Delsarte–Yudin bounds for 118 axes on ℝP³ with the Gaussian core exp(−12r²)

N = 118 undirected axes in ℝ⁴ act as classical particles. Two at an angle θ have the distance r = sin θ. (As unit quaternions they are orientations of a rigid body, and θ is half the rotation angle.) The energy E sums exp(−12r²) over all 6903 pairs, and E₀ is its minimum.

Bounds are rounded outwards (lower ones down, upper ones up). Gaps come from the printed bounds, and shares of the gap are rounded so that they add up.

With t = cos²θ, a pair has f(t) = exp(12t − 12). The zonal polynomials of ℝP³ are P₁ = (4t − 1)/3, P₂ = (16t² − 12t + 1)/5, P₃ = (64t³ − 80t² + 24t − 1)/7, P₄ = (256t⁴ − 448t³ + 240t² − 40t + 1)/9, P₅ = (1024t⁵ − 2304t⁴ + 1792t³ − 560t² + 60t − 1)/11, … By the addition theorem, each structure factor S_k = 1 + (1/59) Σ_pairs P_k(t) is a sum of squares. For h = Σ c_k P_k,
E = 6962 c₀ − 59 h(1) + Σ_pairs (f − h) + 59 Σ_(k≥1) c_k S_k,
so E₀ ≥ 6962 c₀ − 59 h(1) if h ≤ f and c₁, c₂, … ≥ 0.

Where should h touch f? The uniform moments are ⟨t^j⟩ = 1/4, 1/8, 5/64, 7/128, 21/512, 33/1024, 429/16384, … If S₁ to S_m vanished, a particle's 117 partners would have Σ t^j = 118⟨t^j⟩ − 1 = 57/2, 55/4, 263/32, 349/64, 983/256, 1435/512, 17119/8192, … up to j = m. Rule m, the Gauss or Radau quadrature for these sums, puts w partners at each root t of a polynomial. As f's derivatives are nonnegative, its Hermite interpolant there is an h ≤ f. Each has c_k ≥ 0, and proves E₀ ≥ 59 Σ w f. The last column is the rule's own 1 + Σ w P_(m+1)(t), which no real configuration can make negative. All entries are calculated from the unrounded t and w.
m | polynomial | t (w) | f(t) | lower bound | S_(m+1)
1 | 78t − 19 | 0.244 (117) | 0.0001143 | 0.7 | −22
2 | t(114t − 55) | 0 (57.93), 0.482 (59.07) | 6.144×10⁻⁶, 0.002008 | 7.0 | −14
3 | 864t² − 618t + 49 | 0.091 (83.51), 0.624 (33.49) | 1.827×10⁻⁵, 0.01104 | 21.9 | −10
4 | t(784t² − 736t + 129) | 0 (37.96), 0.233 (57.72), 0.706 (21.31) | 6.144×10⁻⁶, 0.0001009, 0.02921 | 37.0 | −6.8
5 | 2656t³ − 3040t² + 828t − 31 | 0.044 (60.89), 0.351 (40.77), 0.749 (15.34) | 1.047×10⁻⁵, 0.0004139, 0.04939 | 45.72 | −3.7
6 | t(496t³ − 648t² + 230t − 19) | 0 (26.39), 0.119 (46.67), 0.421 (31.01), 0.767 (12.92) | 6.144×10⁻⁶, 2.553×10⁻⁵, 0.0009580, 0.06104 | 48.36 | 0.25
At m = 7, 4352t⁴ − 5600t³ + 1920t² − 140t − 1 has a root outside (0, 1). Rule 6 has S₈ = 8.6, S₉ = −4.4, S₁₀ = 0.93, S₁₁ = 0.92, S₁₂ = 1.1.

For an explicit h of degree 4, round the nodes to 0, 0.2, 0.2, 0.7, 0.7 (doubled where h is tangent). Calculated unrounded and shown to 5 decimals, f's divided differences are
order 0: 0.00001, 0.00007, 0.00007, 0.02732, 0.02732
order 1: 0.00031, 0.00081, 0.05451, 0.32788
order 2: 0.00252, 0.1074, 0.54675
order 3: 0.14982, 0.87869
order 4: 1.04125
h = 0.00001 + 0.00031t + 0.00252t(t − 0.2) + 0.14982t(t − 0.2)² + 1.04125t(t − 0.2)²(t − 0.7)
= 0.00001 − 0.02336t + 0.2758t² − 0.99555t³ + 1.04125t⁴
= 0.00781 + 0.05928 P₁ + 0.10404 P₂ + 0.09041 P₃ + 0.03661 P₄.
Here f − h = t(t − 0.2)²(t − 0.7)² f⁽⁵⁾(ξ)/120 ≥ 0, h(1) = 0.298 and E₀ ≥ 36.

Rule 6 violates S₉ ≥ 0. Linear programs go further, with h ≤ f proved in interval arithmetic.
degree | k > 6 held at S_k ≈ 0 | nearest shells t (w) with w ≥ 0.01, uncertified | lower bound | next S_k ≤ −0.002 (k ≤ 22) | seconds
9 | 9 | 0.145 (39.68), 0.433 (29), 0.769 (12.66) | 48.550 | S₁₀ = −3.6 | 0.06
10 | 9, 10 | 0.218 (23.37), 0.452 (25.06), 0.771 (12.32) | 48.733 | S₁₁ = −2.3 | 0.06
11 | 9, 10, 11 | 0.298 (18.14), 0.475 (19.92), 0.772 (12.06) | 48.837 | S₁₂ = −0.29 | 0.07
12 | 9, 10, 11, 12 | 0.308 (17.81), 0.478 (19.19), 0.773 (12.04) | 48.844 | S₁₇ = −1.3 | 0.08
22 | 9, 10, 11, 14, 17, 18 | 0.312 (17.37), 0.478 (18.92), 0.773 (12.03) | 48.846 | – | 0.1

The best of 707 numerical descents has, numerically, 118 inequivalent sites, with t from 0 to 0.833. Its verified energy gives 48.846 ≤ E₀ ≤ 49.393. Relative to the upper bound, the gap is 99% at degree 1, 86% at 2, 56% at 3, 25% at 4, 7.4% at 5, 2.1% at 6, 1.7% at 9, 1.3% at 10, 1.1% at 11, 1.1% at 12 and 1.1% at 22.

Of the remaining gap of 0.547, Σ (f − h) supplies 62.3% (all shares are uncertified, and from unrounded values). Here the trial's pairs are assigned to the relaxed optimum's nearest shell in t:
r | partners, relaxed | partners, trial | share of gap
0.477 | 12.0 | 12.46 | 52.7%
0.722 | 18.9 | 18.14 | 8.8%
0.829 | 17.4 | 17.81 | 0.7%
0.926 | 17.1 | 16.41 | 0.1%
0.950 | 19.8 | 18.34 | under 0.1%
0.992 | 22.0 | 20.03 | under 0.1%
1.000 | 9.78 | 13.81 | under 0.1%
The S_k supply 37.7%, with 7.4% from those that the next table leaves out. Forbidding P_k at degree 22 adds the last column to the relative gap. A 0 means zero within the solvers' tolerance.
k | c_k | relaxed S_k | trial S_k | share of gap | loss
1 | 0.0913 | 0 | 0.00035 | 0.3% | 99%
2 | 0.167 | 0 | 0.00085 | 1.5% | 95%
4 | 0.124 | 0 | 0.0018 | 2.4% | 47%
5 | 0.0592 | 0 | 0.0048 | 3.1% | 23%
6 | 0.0159 | 0 | 0.028 | 4.8% | 4.9%
7 | 0 | 1.6 | 2.3 | 0% | 0
8 | 0 | 4.3 | 3.0 | 0% | 0
9 | 0.00278 | 0 | 0.37 | 11.1% | 0.68%
10 | 0.00275 | 0 | 0.24 | 7.1% | 0.55%

No slack term can exceed the gap, so a ground state has S₁ ≤ 0.547/(59c₁) ≤ 0.11.